The order of the low levels of LiHe₂H⁶⁺ (line, R = 0.8 bohr)

Two electrons move in the continuum around fixed nuclei: He(1), He(2), Li and H lie on a line in that order, with spacing R, where R = 0.8. In atomic units Ĥ = h₁ + h₂ + 1/r₁₂, with h = −∇²/2 − 2/r_He(1) − 2/r_He(2) − 3/r_Li − 1/r_H. Energies omit the nuclear repulsion, 3/0.8 + 4/0.8 + 6/0.8 + 2/1.6 + 6/1.6 + 2/2.4 ≈ 22.083. The point group is C∞v, of whose rotations about the z axis only multiples of 45° are used to sort the states. Levels are numbered 1¹Σ⁺, 2¹Σ⁺, … in each sector. How much of their order can be proved?

Bounds are rounded outwards (lower ones down, upper ones up). Gaps come from the printed numbers.

The states of h below −1.65 are counted by the eigenvalues above 1 of its Birman–Schwinger kernel. Expanding that in 2024 Sturmians, with a bound on the rest, shows that eigenvalue number 28 is at most 0.972, so there are only 27: 9×σ + 5×π + 3×δ + φ. Gaussian orbitals |i⟩ approximate those, and 3×π + 5×σ + δ more allow for correlation. Bounds on their residuals prove h ≥ Σ eᵢ|i⟩⟨i| − 1.65(1 − P), where P projects on all 40. These are the main ones used below, with their radius about the centre of charge, their mean inverse distance from each kind of centre (which shows where they sit) and their e:

orbital | √⟨r²⟩ | ⟨1/r_He(1)⟩ | ⟨1/r_He(2)⟩ | ⟨1/r_Li⟩ | ⟨1/r_H⟩ | e
1σ | 0.657 | 0.79 | 1.70 | 2.73 | 1.04 | −9.768
2σ | 0.922 | 1.59 | 1.84 | 1.43 | 0.79 | −7.431
3σ | 1.28 | 1.51 | 1.27 | 1.00 | 0.99 | −5.061
1π | 1.14 | 0.74 | 1.06 | 1.06 | 0.71 | −4.782
4σ | 1.6 | 0.75 | 0.79 | 1.22 | 0.91 | −3.968
5σ | 1.7 | 0.68 | 0.97 | 0.75 | 0.85 | −3.513

Without repulsion a configuration has its bare energy, the sum of its e. A state with an electron outside P is only known to lie above −9.768 − 1.65 = −11.418, a ceiling on every bound from these orbitals. Bazley's projection restores part of the repulsion: by Cauchy–Schwarz, 1/r₁₂ is at least the operator that is (Q r₁₂ Q)⁻¹ on a set Q of configurations and 0 elsewhere, so that replacement lowers every level. Here Q holds all 1600 products, and the true Ĥ in the same space gives upper bounds (32 s). Each gap is relative to the level's distance below the one-electron ion at −9.762.

level | leading configuration (uncertified) | its bare energy | lower | upper | gap
1¹Σ⁺ | (1σ)² 96% | −9.768 − 9.768 = −19.536 | −17.998 | −17.892 | 1.3%
1³Σ⁺ | 1σ 2σ 99% | −9.768 − 7.431 = −17.199 | −16.322 | −16.300 | 0.34%
2¹Σ⁺ | 1σ 2σ 93% | −9.768 − 7.431 = −17.199 | −15.881 | −15.783 | 1.6%
2³Σ⁺ | 1σ 3σ 98% | −9.768 − 5.061 = −14.829 | −14.007 | −13.981 | 0.62%
3¹Σ⁺ | 1σ 3σ 71% | −9.768 − 5.061 = −14.829 | −13.878 | −13.804 | 1.8%
1³Π | 1σ 1π 98% | −9.768 − 4.782 = −14.550 | −13.675 | −13.654 | 0.54%
4¹Σ⁺ | (2σ)² 72% | −7.431 − 7.431 = −14.862 | −13.618 | −13.535 | 2.2%
1¹Π | 1σ 1π 96% | −9.768 − 4.782 = −14.550 | −13.545 | −13.498 | 1.3%
3³Σ⁺ | 1σ 4σ 98% | −9.768 − 3.968 = −13.736 | −12.992 | −12.967 | 0.78%
5¹Σ⁺ | 1σ 4σ 89% | −9.768 − 3.968 = −13.736 | −12.865 | −12.791 | 2.4%
4³Σ⁺ | 1σ 5σ 97% | −9.768 − 3.513 = −13.281 | −12.614 | −12.592 | 0.78%

The same calculation puts every other level at −12.577 or above, so exactly 5·1 + 1·2 + 4·3 + 1·6 = 25 states lie lower, counting each level's spin and spatial degeneracy. The proved order is 1¹Σ⁺ < 1³Σ⁺ < 2¹Σ⁺ < 2³Σ⁺ < 3¹Σ⁺ < 1³Π < {4¹Σ⁺, 1¹Π} < 3³Σ⁺ < 5¹Σ⁺ < 4³Σ⁺, with overlapping enclosures in braces. Repulsion puts 1³Π below 4¹Σ⁺, although 1σ 1π starts 0.312 above (2σ)².

Separate Temple–Lehmann bounds with correlated Gaussians narrow 1¹Σ⁺ to [−17.898877, −17.898742], 1³Σ⁺ to [−16.301798, −16.301624], 2¹Σ⁺ to [−15.79172, −15.79074] and 1³Π to [−13.65727, −13.65601].

Where one configuration makes up at least half of both a triplet and a singlet of the same symmetry, the best of these enclosures test Hund's rule. The means are those of the pure configuration in each spin:

configuration | levels | ⟨r₁₂⟩ | ⟨1/r₁₂⟩ | singlet − triplet | lower level
1σ 2σ | 1³Σ⁺, 2¹Σ⁺ | 1.26, 0.941 | 0.912, 1.51 | [0.509904, 0.511058] | triplet
1σ 3σ | 2³Σ⁺, 3¹Σ⁺ | 1.39, 1.32 | 0.857, 1.11 | [0.103, 0.203] | triplet
1σ 1π | 1³Π, 1¹Π | 1.27, 1.14 | 0.923, 1.14 | [0.11101, 0.15927] | triplet
1σ 4σ | 3³Σ⁺, 5¹Σ⁺ | 1.50, 1.47 | 0.787, 1.00 | [0.102, 0.201] | triplet